Hydrogen in a lens-shaped cavity and an electric field

Hard paraboloids keep an electron to r + z < 4 and r − z < 6, with H = −½∇² − 1/r + 0.2z, in atomic units. Enclose E, the lowest level with L_z = 0, in the 3D continuum.

Bounds are rounded outwards (lower ones down, upper ones up), as are the least and greatest ratios before they are added. Gaps come from the printed numbers.

The cavity runs from z = −3 to 2, so the free atom gives E ≥ −0.5 − 0.6.

With ξ = r + z, η = r − z and ψ = f(ξ)g(η), r(H − ε)ψ/ψ = α(ξ) + β(η) − 1, where
  αf = −ξf″ − f′ + (0.05ξ² − ½εξ)f,
  βg = −ηg″ − g′ + (−0.05η² − ½εη)g.
For positive f and g that vanish at the wall, min α + min β ≥ 1 proves E ≥ ε, and max α + max β ≤ 1 proves E ≤ ε, since (H − ε)ψ/ψ then has one sign (Barta). Put ξ = 4t in f and η = 6t in g, with derivatives in t from now on. When a quotient's numerator and denominator are expanded in t^j(1 − t)^(n − j), it is a weighted mean of the ratios of their coefficients.

At ε = −0.6:
  αf = −0.25t f″ − 0.25f′ + (1.2t + 0.8t²)f, and a finite α needs f″(1) = −f′(1),
  f = (1 − t)(6 − 9t + 8t² − 4t³ + t⁴) = 6 − 15t + 17t² − 12t³ + 5t⁴ − t⁵,
  α = (3.75 − 6.05t + 7.75t² − 3.85t³ + 1.6t⁴ − 2t⁵ + 0.8t⁶)/(6 − 9t + 8t² − 4t³ + t⁴),
  with ratios 3.75/6 ≈ 0.6250, 16.45/27 ≈ 0.6093, 33.75/53 ≈ 0.6368, 41.65/58 ≈ 0.7181, 32.3/37 ≈ 0.8730, 12.9/13 ≈ 0.9923, 2/2 ≈ 1.0000.
  3βg = −0.5t g″ − 0.5g′ + (5.4t − 5.4t²)g, and a finite β needs g″(1) = −g′(1),
  g = (1 − t)(9 − 13t + 14t² − 7t³ + t⁴) = 9 − 22t + 27t² − 21t³ + 8t⁴ − t⁵,
  β = (11 + 5.6t − 67.3t² + 133.3t³ − 113.4t⁴ + 43.2t⁵ − 5.4t⁶)/[3(9 − 13t + 14t² − 7t³ + t⁴)],
  with ratios 11/27 ≈ 0.4074, 71.6/123 ≈ 0.5821, 125.7/252 ≈ 0.4988, 140.1/297 ≈ 0.4717, 103.7/207 ≈ 0.5010, 41.1/78 ≈ 0.5269, 7/12 ≈ 0.5833.
Since 0.609 + 0.407 > 1, E ≥ −0.6.

At ε = −0.3:
  αf = −0.25t f″ − 0.25f′ + (0.6t + 0.8t²)f,
  f = (1 − t)(6 − 8t + 5t² − t³) = 6 − 14t + 13t² − 6t³ + t⁴,
  α = (3.5 − 5.9t + 4t² − 3.4t³ + 3.4t⁴ − 0.8t⁵)/(6 − 8t + 5t² − t³),
  with ratios 3.5/6 ≈ 0.583, 11.6/22 ≈ 0.527, 15.4/33 ≈ 0.467, 8.2/26 ≈ 0.315, 2.5/11 ≈ 0.227, 0.8/2 ≈ 0.400.
  6βg = −t g″ − g′ + (5.4t − 10.8t²)g,
  g = (1 − t)(3 − 2t + 2t² − t³) = 3 − 5t + 4t² − 3t³ + t⁴,
  β = (5 + 5.2t − 27.2t² + 32.4t³ − 27t⁴ + 10.8t⁵)/[6(3 − 2t + 2t² − t³)],
  with ratios 5/18 ≈ 0.278, 30.2/78 ≈ 0.387, 43.6/144 ≈ 0.303, 32/138 ≈ 0.232, 2/66 ≈ 0.030, −0.8/12 ≈ −0.067.
Since 0.59 + 0.39 < 1, E ≤ −0.3.

Polynomials fitted to flatten α and β do better, and are checked exactly. Numerical solutions guide the fits and each ε. The ranges are taken at ε ≈ E, and gaps are relative to the free level's binding 1/2. Degrees 2 and 3 gave no enclosure.
degree | range of α | range of β | lower | upper | relative gap | seconds
4 | 0.053 | 0.084 | −0.70 | −0.41 | 0.58 | 0.3
6 | 4.2e-4 | 0.0071 | −0.4795 | −0.4711 | 0.017 | 0.1
8 | 4.9e-7 | 1.5e-4 | −0.47480 | −0.47462 | 3.6e-4 | 0.2
11 | 6.5e-10 | 4.3e-7 | −0.47470399 | −0.47470351 | 9.6e-7 | 0.2
α and β approach the separation constants 0.5970 and 0.4030 (uncertified).

Varying the coefficient of z:
coefficient of z | lower | upper
−0.2 | −0.39013 | −0.39012
0 | −0.41232 | −0.41231
0.2 | −0.47471 | −0.47470
0.4 | −0.58777 | −0.58776
E is concave in that coefficient, so at 0.2 the chords give −0.57 ≤ ⟨z⟩ ≤ −0.31.